Replacing an exponential by a rational function for a Yukawa well in three dimensions

(a) A particle in three dimensions has H = −∇² + V with V = r − 20e^(−r)/r (ħ²/2m = 1). E₀ is its lowest energy with angular momentum ℓ = 1. Enclose E₀ using only rational arithmetic for the lower bound.
(b) As in (a), with V = r − 36e^(−r)/r.

Bounds are rounded outwards (lower ones down, upper ones up). Gaps and percentages come from the rounded numbers as printed.

(a) Writing ψ = rYf(r), with Y a spherical harmonic, makes f a radial function in 5 dimensions, with ∇²f = f″ + 4f′/r and weight r⁴.

For real W(r), integrating ‖f′ + Wf‖² by parts gives H = A†A + U, with A = d/dr + W and U = V + div W − W², where div W = W′ + 4W/r (it is enough to treat f that vanish near r = 0). As A†A ≥ 0, E₀ ≥ inf U, and a number lies under U if the difference can be written with no negative term. Cutting the series of e^r makes the well deeper, so V may be replaced by a rational function under it.

With V ≥ r − 20/(r + r²) and W = 5(3r + 4)/(4(r + 1)),
  div W − W² = −5(45r³ + 72r² − 28r − 64)/(16r(r + 1)²)
  (r + 1)²(U + 45/4) = r³ − 13r²/16 + r = r(r − 1)² + 19r²/16 ≥ 0
so E₀ ≥ −45/4 = −11.25.

With V ≥ r − 20/(r + r² + r³/2) and W = (22r + 31)/(6(r + 1)),
  div W − W² = −(484r³ + 836r² − 257r − 744)/(36r(r + 1)²)
  r(r + 1)²(r² + 2r + 2)(U + 37/4) = r⁶ − 7r⁵/36 − 55r⁴/9 + 41r³/9 + 6r² − 53r/9 + 4/3 = (r − 3/2)²[(r − 1/2)²(r² + 2765r/729 + 4403/2916) + 2(r − 205/648)² + 3137/209952] + 37r⁵/2916 + 49r⁴/972 ≥ 0
so E₀ ≥ −37/4 = −9.25.

Upper bound. With the true V, f = e^(−ar) has ⟨H⟩ = a² + 5/(2a) − 10a(2a/(2a + 1))⁴, least near a = 4.67. For a = 14/3, E₀ ≤ 196/9 + 15/28 − (140/3)(28/31)⁴ < −8.745.

So −9.250 ≤ E₀ ≤ −8.745, a gap of 2.3% of the kinetic energy (21.8). Numerically (uncertified) E₀ ≈ −8.7599. On the same scale the lower bounds −11.250 and −9.250 miss it by 11% and 2.2%, and the upper by 0.068%.

(b) With V ≥ r − 36/(r + r²) and W = 3(5r + 6)/(2(r + 1)),
  div W − W² = −3(75r³ + 140r² + 22r − 48)/(4r(r + 1)²)
  (r + 1)²(U + 105/2) = r³ − 7r²/4 + r = r(r − 1)² + r²/4 ≥ 0
so E₀ ≥ −105/2 = −52.5.

With V ≥ r − 36/(r + r² + r³/2) and W = (89r + 110)/(12(r + 1)),
  div W − W² = −(7921r³ + 15308r² + 2800r − 5280)/(144r(r + 1)²)
  r(r + 1)²(r² + 2r + 2)(U + 50) = r⁶ − 145r⁵/144 − 671r⁴/72 + 1003r³/72 + 91r²/6 − 86r/9 + 4/3 = (r − 1/4)²[r(r − 2)²(r + 503/144) + (97/288)(r − 15/2)² + 517r/2304 + 67/48] + 1603r/36864 + 127/2048 ≥ 0
so E₀ ≥ −50.

Upper bound. With the true V, f = e^(−ar) has ⟨H⟩ = a² + 5/(2a) − 18a(2a/(2a + 1))⁴, least near a = 8.78. For a = 26/3, E₀ ≤ 676/9 + 15/52 − 156(52/55)⁴ < −49.248.

So −50.000 ≤ E₀ ≤ −49.248, a gap of 0.98% of the kinetic energy (77.1). Numerically (uncertified) E₀ ≈ −49.2694. On the same scale the lower bounds −52.500 and −50.000 miss it by 4.2% and 0.95%, and the upper by 0.028%.